A ground-state bootstrap for a spin-½ chain with XYY, ZXZ and XZ terms

Each site n ∈ ℤ has a spin ½, with Pauli matrices Xₙ, Yₙ, Zₙ, and

H = Σₙ [XₙYₙ₊₁Yₙ₊₂ − 0.25 ZₙXₙ₊₁Zₙ₊₂ − 2 XₙZₙ₊₁].

Without a trial state, bound ⟨ZₙXₙ₊₁Zₙ₊₂⟩ and the energy per site, e, in every translation-invariant ground state.

Bounds are rounded outwards (lower ones down, upper ones up). Widths and percentages come from the printed bounds.

A ground state is stationary and no local operator A can lower its energy, so ⟨[H, A]⟩ = 0 and ⟨A†[H, A]⟩ ≥ 0. Here

[H, Xₙ] = 2i(−2Xₙ₋₁Yₙ − Xₙ₋₂Yₙ₋₁Zₙ − 0.25Zₙ₋₂Xₙ₋₁Yₙ − Xₙ₋₁ZₙYₙ₊₁ − 0.25YₙXₙ₊₁Zₙ₊₂),
[H, Yₙ] = 2i(2Xₙ₋₁Xₙ − 2ZₙZₙ₊₁ + 0.25Zₙ₋₂Xₙ₋₁Xₙ − 0.25Zₙ₋₁ZₙZₙ₊₁ + 0.25XₙXₙ₊₁Zₙ₊₂ + ZₙYₙ₊₁Yₙ₊₂),
[H, Zₙ] = 2i(2YₙZₙ₊₁ + Xₙ₋₂Yₙ₋₁Xₙ + Xₙ₋₁XₙYₙ₊₁ + 0.25Zₙ₋₁YₙZₙ₊₁ − YₙYₙ₊₁Yₙ₊₂).

A semidefinite program over locally translation-invariant density matrices on four spins gives only ⟨ZₙXₙ₊₁Zₙ₊₂⟩ ≥ −1. Each line adds one equation, or the real part of one inequality, rescaled and with its strings translated to the origin. It was picked for its gain and brevity, from up to 12 violated ones tried at that step. Its value at the previous optimum and the program's new bound follow. Any last steps that gained almost nothing are left out.
- A = 2X₂ + iX₁Y₂: ⟨4Z₁ − 56X₁Z₂ + 44X₁Y₂Y₃ − 16X₁Z₂X₃ − 11Z₁X₂Z₃ + 4X₁X₃Z₄⟩ ≤ −32 (was 11.00), and now ⟨ZₙXₙ₊₁Zₙ₊₂⟩ ≥ −0.732.
- A = Y₁: ⟨8X₁X₂ − 8Z₁Z₂ + X₁X₂Z₃ + Z₁X₂X₃ + 4Z₁Y₂Y₃ − Z₁Z₂Z₃⟩ = 0 (was −2.14), and now ⟨ZₙXₙ₊₁Zₙ₊₂⟩ ≥ −0.713.
- A = Z₁Y₂: ⟨4X₁X₂ − Z₁Z₂ − 4Y₁Y₃ − 8Z₁Z₂Z₃ + 4X₁Y₂X₃Y₄ + Z₁X₂X₃Z₄ + 4Z₁Z₂Y₃Y₄⟩ = 0 (was 1.73), and now ⟨ZₙXₙ₊₁Zₙ₊₂⟩ ≥ −0.702.
- A = Y₁Z₂: ⟨8Z₁ + Z₁Z₂ − 4X₁X₃ − 8X₁X₂Z₃ − 8Y₁Y₂Z₃ + 4Y₁Y₂Y₃Y₄ − Z₁X₂X₃Z₄⟩ = 0 (was 1.03), and now ⟨ZₙXₙ₊₁Zₙ₊₂⟩ ≥ −0.695.

Starting afresh from ⟨ZₙXₙ₊₁Zₙ₊₂⟩ ≤ 1:
- A = Z₂ − Z₁Z₂: ⟨22X₁Z₂ − 20X₁Y₂Y₃ − 13Z₁X₂Z₃ + 8Z₁X₂Y₃Y₄⟩ ≥ 0 (was −13.00), and now ⟨ZₙXₙ₊₁Zₙ₊₂⟩ ≤ 0.903.
- A = Y₁: ⟨8X₁X₂ − 8Z₁Z₂ + X₁X₂Z₃ + Z₁X₂X₃ + 4Z₁Y₂Y₃ − Z₁Z₂Z₃⟩ = 0 (was 1.12), and now ⟨ZₙXₙ₊₁Zₙ₊₂⟩ ≤ 0.897.
- A = X₁Y₂: ⟨8X₁ − 4X₁Z₂ + Z₁X₃ − 8X₁Y₂Y₃ − 8X₁Z₂Z₃ + X₁X₂X₃Z₄ − 4X₁Y₂Z₃Y₄ + 4X₁Z₂Y₃Y₄ − Z₁X₂Y₃Y₄⟩ = 0 (was 1.21), and now ⟨ZₙXₙ₊₁Zₙ₊₂⟩ ≤ 0.894.

Starting afresh from e ≤ 1.653:
- A = Y₁ + iZ₁Z₂: ⟨2Z₁ − 32X₁Z₂ + 12X₁Y₂Y₃ + 2Y₁Y₂Z₃ − 5Z₁X₂Z₃⟩ ≤ −16 (was 25.44), and now e ≤ −0.888.
- A = Z₁X₂: ⟨4X₁Y₂Y₃ − Z₁X₂Z₃⟩ ≤ 0 (was 1.17), and now e ≤ −0.927.
- A = 2X₂ + iX₁Y₂: ⟨4Z₁ − 56X₁Z₂ + 44X₁Y₂Y₃ − 16X₁Z₂X₃ − 11Z₁X₂Z₃ + 4X₁X₃Z₄⟩ ≤ −32 (was −25.39), and now e ≤ −0.957.

The state may be averaged over complex conjugation and over the Pauli strings that commute with H, which settles many equations. With the remaining ones that fit the window (for single strings A within it), and the inequalities of all A on k adjacent spins, the bounds are as follows. Widths are those of e, relative to the estimate |e| ≈ 1.55502 from the trial state below.

spins | k | equations | ⟨ZₙXₙ₊₁Zₙ₊₂⟩ | e | width / |e| | time
3 | 1 | 1 | −0.982 to 1 | −1.965 to 0.097 | 133% | 0.05 s
4 | 2 | 5 | −0.621 to 0.812 | −1.649 to −1.035 | 39% | 0.08 s
5 | 3 | 22 | −0.310 to 0.618 | −1.630 to −1.346 | 18% | 1 s
6 | 3 | 92 | −0.270 to 0.541 | −1.571 to −1.374 | 13% | 21 s

A matrix-product state of bond dimension 32 has ⟨ZₙXₙ₊₁Zₙ₊₂⟩ = −0.0834 and proves e ≤ −1.55502. On five spins:

conditions | ⟨ZₙXₙ₊₁Zₙ₊₂⟩
equations only | −0.709 to 0.709
equations, k = 1 | −0.670 to 0.709
equations, k = 2 | −0.459 to 0.696
equations, k = 3 | −0.310 to 0.618
e ≤ −1.55502 only | −0.250 to 0.538
equations, k = 3, e ≤ −1.55502 | −0.174 to 0.381

On five spins positivity alone gives e ≥ −1.630, and commutators add nothing to these digits. Without a trial state, the best bounds are −0.270 ≤ ⟨ZₙXₙ₊₁Zₙ₊₂⟩ ≤ 0.541 and −1.571 ≤ e ≤ −1.374. They come from the first table's row for six spins. The programs' certificates are not printed.